The size of the ground state of a sum of two powers, from energies alone

In the continuum in three dimensions, H = −∇² + V(r) (ħ = 1, mass ½), with V(r) = r^(3/2) + 4√r. Without its wavefunction, bound the ground state's kinetic energy ⟨T⟩, ⟨r²⟩, ⟨1/r⟩, the probability P of r < 1.5, and the polarizability α, defined by the second-order shift −½αF² under a potential Fz. Each gap is relative to the middle of its interval.

Bounds are rounded outwards (lower ones down, upper ones up), and the least transition energy Δ is rounded down. Gaps and other percentages come from the printed numbers.

Validated node counts give 6.860675 < E < 6.860676 for the ground state, and put the lowest p level above 9.240292. So every dipole transition costs at least Δ = 2.37961. The Thomas–Reiche–Kuhn sum Σ(Eₙ − E)|⟨n|z|0⟩|² = 1 then gives ⟨r²⟩ ≤ 3/Δ ≤ 1.2608 and ⟨T⟩ ≥ 3Δ/4 ≥ 1.7847 (Bertlmann–Martin).

For any f, the ground-state energy E(δ) of H + δf is concave in δ, with slope ⟨f⟩ at 0. So ⟨f⟩ lies between (E(δ) − E)/δ and (E − E(−δ))/δ, which need only lower bounds on E(±δ) and the upper bound on E. A numerical wavefunction was used to choose the size of δ, but any δ gives valid bounds.

For f = T, which changes the mass:
δ | E(δ) above | lower | E(−δ) above | upper | gap
0.1 | 7.0364 | 1.75 | 6.6725 | 1.89 | 7.7%
0.02 | 6.896747 | 1.803 | 6.824110 | 1.829 | 1.4%
0.004 | 6.867928 | 1.8130 | 6.853402 | 1.8185 | 0.30%

For f = r², H − δf is unbounded below, which gives no upper bound:
δ | E(δ) above | lower
0.2 | 7.10039 | 1.198
0.04 | 6.910322 | 1.241
0.008 | 6.870679 | 1.2503

For f = 1/r:
δ | E(δ) above | lower | E(−δ) above | upper | gap
0.2 | 7.11237 | 1.258 | 6.60137 | 1.297 | 3.1%
0.04 | 6.911610 | 1.2733 | 6.809435 | 1.2811 | 0.61%
0.008 | 6.870886 | 1.2762 | 6.850451 | 1.2782 | 0.16%

For P, f is 1 inside r = 1.5 and 0 outside:
δ | E(δ) above | lower | E(−δ) above | upper | gap
0.2 | 7.029780 | 0.8455 | 6.689854 | 0.8542 | 1.0%
0.04 | 6.894637 | 0.8490 | 6.826643 | 0.8509 | 0.22%
0.008 | 6.867473 | 0.84962 | 6.853874 | 0.85025 | 0.074%

From ⟨T⟩ ≤ 1.8185, Heisenberg's inequality gives ⟨r²⟩ ≥ 2.25/⟨T⟩ ≥ 1.2372, and its Coulomb version gives ⟨1/r⟩ ≤ √⟨T⟩ ≤ 1.3486. The first is exact for a Gaussian and the second for an exponential. At the uncertified true values, ⟨T⟩ ≈ 1.8158, ⟨r²⟩ ≈ 1.2530 and ⟨1/r⟩ ≈ 1.2772, these two inequalities miss by 1.1% and 5.5%, while the sum rule misses ⟨r²⟩ by 0.62% and ⟨T⟩ by 1.7%.

Altogether 1.2503 ≤ ⟨r²⟩ ≤ 1.2608. Since α = 2Σ|⟨n|z|0⟩|²/(Eₙ − E), Cauchy–Schwarz with the sum rule gives α ≥ ⟨r²⟩²/4.5 ≥ 0.3473 (Kirkwood), and replacing each denominator by Δ gives α ≤ 2⟨r²⟩/(3Δ) ≤ 0.3533.

The same steps for other parameters, each with its own small δ:
- V = r^(3/2) + 0.2√r has Δ = 1.5836 and 1.187 ≤ ⟨T⟩ ≤ 1.194, so 1.884 ≤ ⟨r²⟩ ≤ 1.895, which miss the uncertified 1.8919 by 0.42% and 0.16%. Concavity gives ⟨r²⟩ ≥ 1.888, so 0.792 ≤ α ≤ 0.798.
- V = r^(3/2) + √r has Δ = 1.7489 and 1.311 ≤ ⟨T⟩ ≤ 1.323, so 1.700 ≤ ⟨r²⟩ ≤ 1.716, which miss the uncertified 1.7113 by 0.66% and 0.27%. Concavity gives ⟨r²⟩ ≥ 1.708, so 0.648 ≤ α ≤ 0.655.
- V = r^(3/2) + 15√r has Δ = 4.6441 and 3.483 ≤ ⟨T⟩ ≤ 3.612, so 0.6229 ≤ ⟨r²⟩ ≤ 0.646, which miss the uncertified 0.63760 by 2.3% and 1.3%. Concavity gives ⟨r²⟩ ≥ 0.6366, so 0.0900 ≤ α ≤ 0.0928.